Beyond T2 with three-electron density matrices: fluoroacetylene (HCCF) with C1–C2 at 2 Å, (6e, 6o)

The model geometry is linear, with these bond lengths in Å: C1–C2 1.20; C2–F 1.27; C1–H 1.07. From there C1–C2 is set to 2 Å, the pieces moving rigidly. H is the Coulomb Hamiltonian of 6 electrons in the 6 natural orbitals of a ¹A₁ CASSCF/cc-pVDZ solution, with 8 inner orbitals (6 a₁, 1 b₁, 1 b₂) kept full. This finite model is defined by its integrals in double precision, and its lower bounds say nothing about the continuum.

Orbitals (C2v labels; main atomic weights):
1 (a₁): σ(C1–C2); C2 2s 37%, C1 2p 25%, C2 2p 19%
2 (b₁), 3 (b₂): π(C1–C2); C1 2p 54%, C2 2p 43%
4 (b₁), 5 (b₂): π*(C1–C2); C2 2p 51%, C1 2p 46%
6 (a₁): σ*(C1–C2); C2 2s 35%, C1 2s 27%, C1 2p 25%

The determinant Φ with occupations |222000⟩ lies at −175.1608 hartree. E is H's lowest singlet eigenvalue, in millihartree (mEh) from there, and −E will be called the correlation energy. How much of the gap that the two-electron conditions leave do the four three-electron conditions close, and which of them matter?

Energy bounds are rounded outwards (lower ones down, upper ones up). The gaps and percentages that follow come from the printed numbers, except the last sentence's shares, which are rounded to add up to 100%.

⟨H⟩ is linear in the one- and two-electron density matrices (the moments), so its minimum under conditions that every state obeys is a lower bound, here certified in interval arithmetic. The minimizing moments are called the optimum. With annihilators a, occupations n = a†a and their total N, ⟨B†B⟩ ≥ 0 for any linear combination B of monomials aa (D), a†a† (Q) or a†a (G). For aaa (T1) or a†aa (T2), the three-electron terms cancel in ⟨B†B + BB†⟩ ≥ 0. The moments are spin-invariant, and obey the sum rules ⟨X(N − 6)⟩ = ⟨XS_z⟩ = 0 for X = 1 or a†a.

Full CI (55 ¹A₁ functions) gives a state Ψ with the leading weights |222000⟩ 0.527, |211110⟩ 0.083, |202200⟩ 0.081, |220020⟩ 0.081, |112101⟩ 0.047, |121011⟩ 0.047. With such a weight, Φ may lie well above the Hartree–Fock determinant, which would make relative gaps look smaller. Ψ proves E ≤ −301.692 and is numerically exact, so a lower bound's gap to that is its own slack. With two-electron moments alone:
conditions | E ≥ | gap | gap over −E | seconds
DQG | −321.34 | 19.648 | 6.5% | 0.1
DQG+T1 | −313.97 | 12.278 | 4.1% | 0.2
DQG+T1+T2 | −307.43 | 5.738 | 1.9% | 0.5

T1 and T2 each ask only that a sum of two squares be positive. With three-electron moments as further unknowns, each square can be held positive alone: ⟨B†B⟩ ≥ 0 for B of type aaa (D3) and a†a†a† (Q3), which add up to T1, and a†aa (E3) and a†a†a (F3), which add up to T2. The sum rules, now also with X = a†a†aa, tie the 20 electron triples to the 15 pairs. The unknowns grow from 120 to 835, and the new conditions are matrices of these sizes, by spatial symmetry.
operators | a₁ | a₂ | b₁ | b₂
D3, Q3, spin 1/2 | 18 | 16 | 18 | 18
D3, Q3, spin 3/2 | 4 | 8 | 4 | 4
E3, F3, spin 1/2 | 56 | 48 | 56 | 56
E3, F3, spin 3/2 | 22 | 24 | 22 | 22

Each line below adds some of them to DQG+T1+T2. An eigenvalue is the least value of a condition's mean square over B with coefficients of norm 1, and the last column has those below −10⁻⁵ of the conditions left out, at the optimum found. That optimum is uncertified. Its three-electron moments do not enter ⟨H⟩ and need not be unique, so one violated inequality can sometimes be mended at no cost, even where the whole condition cannot.
added | E ≥ | gap over −E | share of the DQG+T1+T2 gap closed | seconds | eigenvalues
D3 and Q3 | −306.72 | 1.7% | 12% | 1.5 | E3 −0.020, F3 −0.021
E3 | −302.702 | 0.33% | 82% | 2.4 | D3 −0.00050, Q3 −0.0015, F3 −0.0032
F3 | −302.542 | 0.28% | 85% | 2.5 | D3 −0.0020, Q3 −0.00046, E3 −0.0025
E3 and F3 | −302.201 | 0.17% | 91% | 2.4 | D3 −0.00017, Q3 −0.00005
all four | −302.175 | 0.16% | 92% | 2.9 | –

With D3 and Q3, the optimum violates F3, for example on orbitals 4, 5 [π*(C1–C2)] and 6 [σ*(C1–C2)]. Take B₁ = a†₅↑a†₆↑a₅↓ and B₂ = a†₄↑a†₆↑a₄↓.
rounded mean of | Ψ | optimum
B₁†B₁ = (1−n₅↑)n₅↓(1−n₆↑) = n₅↓ − n₅↑n₅↓ − n₅↓n₆↑ + n₅↑n₅↓n₆↑ | 0.042 | 0.036
B₂†B₂ = (1−n₄↑)n₄↓(1−n₆↑) | 0.042 | 0.036
B₁†B₂ = (1−n₆↑)a†₄↑a†₅↓a₅↑a₄↓ | −0.039 | −0.041
In the last column the cross term's size exceeds the Cauchy–Schwarz limit √(0.036×0.036) = 0.036. For B = B₁ + B₂, ⟨B†B⟩ = 0.036 + 0.036 − 2×0.041 = −0.010, against 0.006 in Ψ. T2 lets this pass, because the optimum's ⟨BB†⟩ is about 0.015, which makes up for it. Imposing this 2×2 block alone gives E ≥ −306.69, closing 0.6% of the gap of that rung.

With F3, the optimum violates E3, for example on orbitals 2, 3 [π(C1–C2)] and 4, 5 [π*(C1–C2)]. Take B₁ = a†₂↓a₃↓a₃↑, B₂ = a†₂↓a₅↓a₅↑, B₃ = a†₄↓a₅↓a₃↑ and B₄ = a†₄↓a₅↑a₃↓.
rounded mean of | Ψ | optimum
B₁†B₁ = (1−n₂↓)n₃↑n₃↓ = n₃↑n₃↓ − n₂↓n₃↑n₃↓ | 0.12869 | 0.12913
B₂†B₂ = (1−n₂↓)n₅↑n₅↓ | 0.03812 | 0.03722
B₃†B₃ = n₃↑(1−n₄↓)n₅↓ | 0.02665 | 0.02680
B₄†B₄ = n₃↓(1−n₄↓)n₅↑ | 0.01256 | 0.01232
B₁†B₂ = (1−n₂↓)a†₃↑a†₃↓a₅↓a₅↑ | −0.06902 | −0.06904
B₁†B₃ = n₃↑a†₃↓a†₄↓a₅↓a₂↓ | 0.04763 | 0.04769
B₁†B₄ = −n₃↓a†₃↑a†₄↓a₅↑a₂↓ | 0.01435 | 0.01396
B₂†B₃ = −n₅↓a†₄↓a†₅↑a₃↑a₂↓ | −0.02592 | −0.02647
B₂†B₄ = n₅↑a†₄↓a†₅↓a₃↓a₂↓ | −0.00744 | −0.00568
B₃†B₄ = (1−n₄↓)a†₃↑a†₅↓a₅↑a₃↓ | 0.00750 | 0.00755
For B = 3B₁ + 6B₂ + B₃ − B₄, the last column gives ⟨B†B⟩ = 9×0.12913 + 36×0.03722 + 0.02680 + 0.01232 − 36×0.06904 + 6×0.04769 − 6×0.01396 − 12×0.02647 + 12×0.00568 − 2×0.00755 = −0.00643, against 0.04794 in Ψ. T2 lets this pass, because the optimum's ⟨BB†⟩ is about 13, which makes up for it. Imposing this 4×4 block alone gains next to nothing.

The optima can be compared with Ψ. In this selection, n with no arrow counts both spins, and S is an orbital's spin.
rounded mean of | Ψ | all four | DQG+T1+T2 | DQG
n₁ | 1.799 | 1.799 | 1.803 | 1.801
n₂, n₃ | 1.538 | 1.540 | 1.533 | 1.511
n₄, n₅ | 0.419 | 0.417 | 0.391 | 0.408
n₆ | 0.288 | 0.288 | 0.349 | 0.360
a†₄↑a†₄↓a₂↓a₂↑ | −0.298 | −0.298 | −0.286 | −0.262
a†₆↑a†₆↓a₁↓a₁↑ | −0.163 | −0.162 | −0.144 | −0.114
a†₆↑a†₆↓a₂↓a₂↑ | −0.118 | −0.117 | −0.142 | −0.152
S₂·S₃ | −0.062 | −0.062 | −0.060 | −0.083
S₁·S₂ | −0.046 | −0.046 | −0.047 | −0.070

So −302.175 ≤ E ≤ −301.692. The three-electron conditions divide the gap by about 5.738/0.483 = 12, for 5.8 times the run time. What is left is the sum of the certificate's squares in Ψ. In the one found, before rounding, F3 holds 47%, E3 holds 42%, D3 holds 10% and the others 1%.